Anticommuting sets for the XY model on two triangles that share a side

Each site has a spin ½ with Pauli matrices X, Y, Z, and a string is a product of these. Enclose the lowest eigenvalue E₀ of
  (a) H = −4X₁X₂ − X₁X₃ − 4X₂X₃ − 4X₂X₄ − X₃X₄ − 2Y₁Y₂ − 2Y₁Y₃ − 2Y₂Y₃ − 2Y₂Y₄ − 2Y₃Y₄
  (b) H = −2X₁X₂ − 3X₁X₃ − 2X₂X₃ − 2X₂X₄ − 3X₃X₄ + 2Y₁Y₂ − Y₁Y₃ − Y₂Y₃ + 2Y₂Y₄ − Y₃Y₄
  (c) H = −X₁X₂ − 2X₁X₃ − X₂X₃ − X₂X₄ − 2X₃X₄ − Y₁Y₂ − Y₁Y₃ − Y₂Y₃ − Y₂Y₄ − Y₃Y₄

Bounds are rounded outwards (lower ones down, upper ones up). Percentages come from the rounded numbers as printed.

(a) Giving each term its own lowest eigenvalue, E₀ ≥ −24. These terms anticommute:
  X₁X₂ with Y₁Y₃, Y₂Y₃, Y₂Y₄
  X₁X₃ with Y₁Y₂, Y₂Y₃, Y₃Y₄
  X₂X₃ with Y₁Y₂, Y₁Y₃, Y₂Y₄, Y₃Y₄
  X₂X₄ with Y₁Y₂, Y₂Y₃, Y₃Y₄
  X₃X₄ with Y₁Y₃, Y₂Y₃, Y₂Y₄
A sum Σ aP of mutually anticommuting strings squares to Σ a², so it is at least −√(Σ a²). Splitting the terms into such groups,
  −4X₁X₂ − 2Y₁Y₃ ≥ −√(16 + 4) = −2√5
  −2Y₁Y₂ − 4X₂X₃ ≥ −√(4 + 16) = −2√5
  −X₁X₃ − 2Y₂Y₃ ≥ −√(1 + 4) = −√5
  −4X₂X₄ − 2Y₃Y₄ ≥ −√(16 + 4) = −2√5
  −X₃X₄ − 2Y₂Y₄ ≥ −√(1 + 4) = −√5
and E₀ ≥ −8√5 ≥ −17.8886.

Putting a = ⟨P⟩ gives Σ⟨P⟩² ≤ 1 on any such set. These inequalities can be added with weights, even where the sets overlap. The weighted sets
  2 × {X₁X₃, Y₁Y₂}
  3 × {X₂X₃, Y₁Y₂}
  4 × {X₁X₂, Y₁Y₃}
  1 × {X₂X₃, Y₁Y₃}
  3 × {X₁X₂, Y₂Y₃}
  2 × {X₂X₄, Y₂Y₃}
  3 × {X₂X₃, Y₂Y₄}
  2 × {X₃X₄, Y₂Y₄}
  5 × {X₂X₄, Y₃Y₄}
add up to 7⟨X₁X₂⟩² + 2⟨X₁X₃⟩² + 7⟨X₂X₃⟩² + 7⟨X₂X₄⟩² + 2⟨X₃X₄⟩² + 5⟨Y₁Y₂⟩² + 5⟨Y₁Y₃⟩² + 5⟨Y₂Y₃⟩² + 5⟨Y₂Y₄⟩² + 5⟨Y₃Y₄⟩² ≤ 25. By Cauchy–Schwarz, with each squared coupling divided by its coefficient in that sum,
  ⟨H⟩² ≤ 25·(16/7 + 1/2 + 16/7 + 16/7 + 1/2 + 4/5 + 4/5 + 4/5 + 4/5 + 4/5) = 2075/7,
so E₀ ≥ −17.2172.

For an upper bound, start from the uniform mixture with X₁X₂ = X₂X₃ = X₂X₄ = 1. With c = cos θ and s = sin θ, U = exp(iθG/2) has U†PU = cP + i·sPG if P anticommutes with G. Apply U in turn for
  G = X₂Z₃Y₄, c₁ = 40/41, s₁ = −9/41
  G = X₁Z₂Y₄, c₂ = 24/25, s₂ = −7/25
  G = Z₂Y₃X₄, c₃ = 40/41, s₃ = −9/41
  G = Y₁X₂Z₃, c₄ = 40/41, s₄ = −9/41
Only products of the fixed strings have nonzero means in the starting state, so ⟨X₁X₂⟩ = ⟨X₃X₄⟩ = c₂c₃c₄ = 1536/1681, ⟨X₁X₃⟩ = ⟨X₂X₄⟩ = c₁c₃ + s₁s₂s₃ = 39433/42025, ⟨X₂X₃⟩ = c₁c₂c₄ = 1536/1681, ⟨Y₁Y₂⟩ = c₂s₃s₄ = 1944/42025, ⟨Y₁Y₃⟩ = −c₁c₂s₄ = 1728/8405, ⟨Y₂Y₃⟩ = s₁s₂c₃ − c₁s₃ = 2304/8405, ⟨Y₂Y₄⟩ = −s₂c₄ = 56/205, ⟨Y₃Y₄⟩ = −s₁c₃c₄ + c₁s₂s₃c₄ = 18432/68921. This gives ⟨H⟩ = −4·(1536/1681) − 39433/42025 − 4·(1536/1681) − 4·(39433/42025) − 1536/1681 − 2·(1944/42025) − 2·(1728/8405) − 2·(2304/8405) − 2·(56/205) − 2·(18432/68921) ≤ −15.0484.

Hence −17.2172 ≤ E₀ ≤ −15.0484, a gap of 14% of the trial energy's depth below the spectrum's mean (at 0). Numerically (uncertified) E₀ ≈ −16.4136, so the upper bound has 63% of the slack. In the numerical ground state the sets have Σ⟨P⟩² ≈ 0.96, 0.87, 0.96, 0.87, 0.87, 0.87, 0.87, 0.96, 0.96. Equality in the bound would need, among other things, ⟨Y₂Y₃⟩ ≈ 0.58, ⟨X₂X₃⟩ ≈ 0.83 and ⟨Y₁Y₂⟩ ≈ 0.58, where that state has 0.42, 0.77 and 0.52.

(b) Term by term, E₀ ≥ −19. Grouping the terms,
  −2X₁X₂ − Y₁Y₃ ≥ −√(4 + 1) = −√5
  2Y₁Y₂ − 3X₁X₃ ≥ −√(4 + 9) = −√13
  −2X₂X₃ − Y₃Y₄ ≥ −√(4 + 1) = −√5
  −Y₂Y₃ − 2X₂X₄ ≥ −√(1 + 4) = −√5
  −3X₃X₄ + 2Y₂Y₄ ≥ −√(9 + 4) = −√13
and E₀ ≥ −3√5 − 2√13 ≥ −13.9194.

For an upper bound, start from the uniform mixture with X₁X₂ = X₁X₃ = X₃X₄ = 1. Apply U in turn for
  G = Y₂X₃Z₄, c₁ = 24/25, s₁ = 7/25
  G = Z₁Y₂X₃, c₂ = 24/25, s₂ = 7/25
Then ⟨X₁X₂⟩ = ⟨X₃X₄⟩ = c₁ = 24/25, ⟨X₁X₃⟩ = ⟨X₂X₄⟩ = c₂ = 24/25, ⟨X₂X₃⟩ = c₁c₂ = 576/625, ⟨Y₁Y₂⟩ = −s₂ = −7/25, ⟨Y₁Y₃⟩ = ⟨Y₂Y₃⟩ = ⟨Y₃Y₄⟩ = 0, ⟨Y₂Y₄⟩ = −s₁ = −7/25. This gives ⟨H⟩ = −2·(24/25) − 3·(24/25) − 2·(576/625) − 2·(24/25) − 3·(24/25) + 2·(−7/25) + 2·(−7/25) = −12.5632.

Hence −13.9194 ≤ E₀ ≤ −12.5632, a gap of 11% of the trial energy's depth below the spectrum's mean (at 0). Numerically E₀ ≈ −13.1175, so the lower bound has 59% of the slack.

(c) Term by term, E₀ ≥ −12. Grouping the terms,
  −X₁X₂ − Y₁Y₃ ≥ −√(1 + 1) = −√2
  −Y₁Y₂ − 2X₁X₃ ≥ −√(1 + 4) = −√5
  −X₂X₃ − Y₃Y₄ ≥ −√(1 + 1) = −√2
  −Y₂Y₃ − X₂X₄ ≥ −√(1 + 1) = −√2
  −2X₃X₄ − Y₂Y₄ ≥ −√(4 + 1) = −√5
and E₀ ≥ −3√2 − 2√5 ≥ −8.7148.

The weighted sets
  4 × {X₁X₃, Y₁Y₂}
  1 × {X₁X₂, Y₁Y₃}
  3 × {X₂X₃, Y₁Y₃}
  2 × {X₁X₂, Y₂Y₃}
  1 × {X₁X₃, Y₂Y₃}
  2 × {X₃X₄, Y₂Y₃}
  4 × {X₃X₄, Y₂Y₄}
  1 × {X₁X₃, Y₃Y₄}
  3 × {X₂X₄, Y₃Y₄}
add up to 3⟨X₁X₂⟩² + 6⟨X₁X₃⟩² + 3⟨X₂X₃⟩² + 3⟨X₂X₄⟩² + 6⟨X₃X₄⟩² + 4⟨Y₁Y₂⟩² + 4⟨Y₁Y₃⟩² + 5⟨Y₂Y₃⟩² + 4⟨Y₂Y₄⟩² + 4⟨Y₃Y₄⟩² ≤ 21. By Cauchy–Schwarz,
  ⟨H⟩² ≤ 21·(1/3 + 4/6 + 1/3 + 1/3 + 4/6 + 1/4 + 1/4 + 1/5 + 1/4 + 1/4) = 371/5,
so E₀ ≥ −8.6140.

For an upper bound, start from the uniform mixture with X₁X₂ = X₁X₃ = X₃X₄ = 1. Apply U in turn for
  G = Z₁X₂Y₃, c₁ = 24/25, s₁ = −7/25
  G = Z₁Y₂X₃, c₂ = 24/25, s₂ = −7/25
  G = X₁Z₃Y₄, c₃ = 24/25, s₃ = −7/25
  G = X₁Z₂Y₄, c₄ = 24/25, s₄ = −7/25
Then ⟨X₁X₂⟩ = ⟨X₃X₄⟩ = c₁c₄ = 576/625, ⟨X₁X₃⟩ = ⟨X₂X₄⟩ = c₂c₃ = 576/625, ⟨X₂X₃⟩ = c₁c₂c₃c₄ + s₁s₂s₃s₄ = 334177/390625, ⟨Y₁Y₂⟩ = −s₂c₃ = 168/625, ⟨Y₁Y₃⟩ = −s₁c₄ = 168/625, ⟨Y₂Y₃⟩ = s₁s₂c₃c₄ + c₁c₂s₃s₄ = 56448/390625, ⟨Y₂Y₄⟩ = −c₁s₄ = 168/625, ⟨Y₃Y₄⟩ = −c₂s₃ = 168/625. This gives ⟨H⟩ = −576/625 − 2·(576/625) − 334177/390625 − 576/625 − 2·(576/625) − 168/625 − 168/625 − 56448/390625 − 168/625 − 168/625 = −7.6048.

Hence −8.6140 ≤ E₀ ≤ −7.6048, a gap of 13% of the trial energy's depth below the spectrum's mean (at 0). Numerically E₀ ≈ −8.2801, so the upper bound has 67% of the slack. In the ground state the sets have Σ⟨P⟩² ≈ 0.98, 0.98, 0.84, 0.84, 0.84, 0.84, 0.98, 0.98, 0.98. Equality in the bound would need, among other things, ⟨Y₂Y₃⟩ ≈ 0.49, ⟨X₂X₃⟩ ≈ 0.81 and ⟨Y₁Y₂⟩ ≈ 0.61, where that state has 0.40, 0.73 and 0.55.